First hole band in a continuum model of twisted bilayer WSe₂ at 3.7°

Take a moiré period of 5.1 nm and a mass of 0.43 mₑ, rounded so that a wave p = (h, j), in reciprocal vectors 60° apart, costs 179|p|² = 179(h² + hj + j²) meV. Summing over g = (1, 0), (−1, 1), (0, −1), and with illustrative couplings, one valley's holes see −42 Σ cos(g·r + 108°) in layer 1 and −42 Σ cos(g·r − 108°) in layer 2. Tunnelling out of layer 2 multiplies by −6 Σ exp(iq·r), over q = (−1/3, −1/3), (2/3, −1/3), (−1/3, 2/3). Bloch vector k has p = k + G + K in layer 1 and k + G − K in layer 2, with K = (1/3, 1/3). G is any reciprocal vector. With bands E₁(k) ≤ E₂(k) ≤ …, bound the first one's width W and the gap Δ = min E₂ − max E₁, and test whether the band is topological.

Bounds not marked as approximate are rounded outwards (lower ones down, upper ones up), scaled squared distances up and margins down. Percentages and bounds on W and Δ come from the printed numbers.

The potential is at least −123.3 and the tunnelling at most 18 in norm, so H ≥ 179|p|² − 141.3. Using that on the waves beyond a cutoff, in the Schur complement, gives a lower matrix to set against Ritz's. At Γ and ±K, combine each wave with its turns by 120°, which takes (1, 0) to (−1, 1), and by 240°, weighted by 1, ωᵐ and ω²ᵐ, with ω = exp(2πi/3). H conserves this rotation index m, and the waves with |p|² ≤ 1/3 give these small matrices:

k | m | layer: diagonal entry | size of coupling | lowest level ≤ | with more waves
Γ | 0 | 1: 179/3 − 42 cos 108° ≈ 72.65; 2: 179/3 − 42 cos 108° ≈ 72.65 | 12 | 60.7 | [57.6, 57.7]
Γ | 1 | 1: 179/3 − 42 cos 228° ≈ 87.77; 2: 179/3 − 42 cos 228° ≈ 87.77 | 6 | 81.8 | [71.8, 71.9]
Γ | 2 | 1: 179/3 − 42 cos 348° ≈ 18.58; 2: 179/3 − 42 cos 348° ≈ 18.58 | 6 | 12.6 | [4.2, 4.3]
K | 0 | 1: 179/3 − 42 cos 108° ≈ 72.65; 2: 0 | 6√3 | −1.4 | [−18.0, −17.9]
K | 1 | 1: 179/3 − 42 cos 348° ≈ 18.58 | – | 18.6 | [7.8, 7.9]
K | 2 | 1: 179/3 − 42 cos 228° ≈ 87.77 | – | 87.8 | [78.8, 78.9]

Inversion with the layers swapped gives −K the levels of K, with the same m. In the whole zone |k| ≤ 1/√3, and one lower matrix serves for all levels below 13 if the omitted waves lie higher:

waves | omitted waves at least | upper − lower for E₁ and E₂ at the corners
24 | 179(√(13/3) − 1/√3)² − 141.3 ≈ 264 | up to about 1.6
42 | 179(√(19/3) − 1/√3)² − 141.3 ≈ 532 | up to about 0.043
72 | 179(√(31/3) − 1/√3)² − 141.3 ≈ 1104 | up to about 0.00017

The symmetry k → −k, the rotations and a mirror with complex conjugation leave 1/12 of the zone, a triangle with corners Γ = (0, 0), M = (1/2, 0) and K = (1/3, 1/3). Cut it into cells, and let μ ≤ E₁ be the lower matrix's least eigenvalue. For any point c, μ − 179|k − c|² is concave in k, so its least value at the corners bounds the whole cell. With rounded entries, four triangles give E₁ ≥ −18.6:

corners | μ there | c | 179 × squared distance to c | least difference
Γ, M, (1/6, 1/6) | 4.2, −9.6, −7.5 | (0.33, 0) | 19.5, 5.2, 4.9 | −15.3
(1/6, 1/6), (1/3, 1/12), K | −7.5, −10.1, −18.0 | (0.31, 0.31) | 11.1, 8.4, 0.3 | −18.6
(1/3, 1/12), (5/12, 1/6), K | −10.1, −15.2, −18.0 | (0.33, 0.3) | 8.3, 2.5, 0.3 | −18.4
(1/3, 1/12), M, (5/12, 1/6) | −10.1, −9.6, −15.2 | (5/12, 1/6) | 3.8, 3.8, 0 | −15.2

From above, freeze each cell's lowest state at its centre. Its energy is convex in k, so the corners prove E₁ ≤ 9.4:

corners | frozen state's energy there
Γ, (1/4, 0), (1/12, 1/12) | 9.4, 0.4, 1.8
(1/12, 1/12), (1/4, 0), (1/6, 1/6) | 2.6, −1.5, −5.8
(1/6, 1/6), M, K | −5.5, −5.8, −16.3
(1/4, 0), M, (1/6, 1/6) | −1.1, −6.5, −5.3

E₂ is bounded from below like E₁, after adding to the lower matrix a large multiple of the projector on the centre's lowest state, which has rank one. Conversely, E₁ ≤ −17.9070 at K, E₁ ≥ 4.2891 at Γ and E₂ ≤ −3.8005 at M, so Δ ≤ −8.0896 and W ≥ 22.1961. The slack is the distance to that, as a share of it. Now bisect the worst cell repeatedly, each half keeping its parent's bound if that is better. Here the corner values and distances aren't rounded.

triangles, at most | min E₁ ≥ | max E₁ ≤ | min E₂ ≥ | W ≤ | slack | time
4 | −18.3 | 9.4 | −5.9 | 27.7 | 25% | 0.2 s
16 | −17.9103 | 4.2906 | −3.8655 | 22.2009 | 0.022% | 0.8 s
64 | −17.9103 | 4.2906 | −3.8007 | 22.2009 | 0.022% | 2.0 s

So 22.1961 ≤ W ≤ 22.2009 and −8.0913 ≤ Δ ≤ −8.0896 meV. The bands overlap in energy, so these bounds don't show that band 1 is separate, or decide its Chern number.

As the phase varies from its 108°, these are the lowest state's m and the least margin by which it lies below the next:

phase | Γ | K | −K
10° | 0, by 28 | 0, by 35 | 0, by 35
40° | 0, by 27 | 0, by 40 | 0, by 40
70° | 2, by 6.8 | 0, by 40 | 0, by 40
100° | 2, by 7.3 | 0, by 27 | 0, by 27
130° | 2, by 7.3 | 0, by 25 | 0, by 25
160° | 2, by 8.3 | 0, by 33 | 0, by 33

So bands 1 and 2 touch at Γ between 40 and 70°.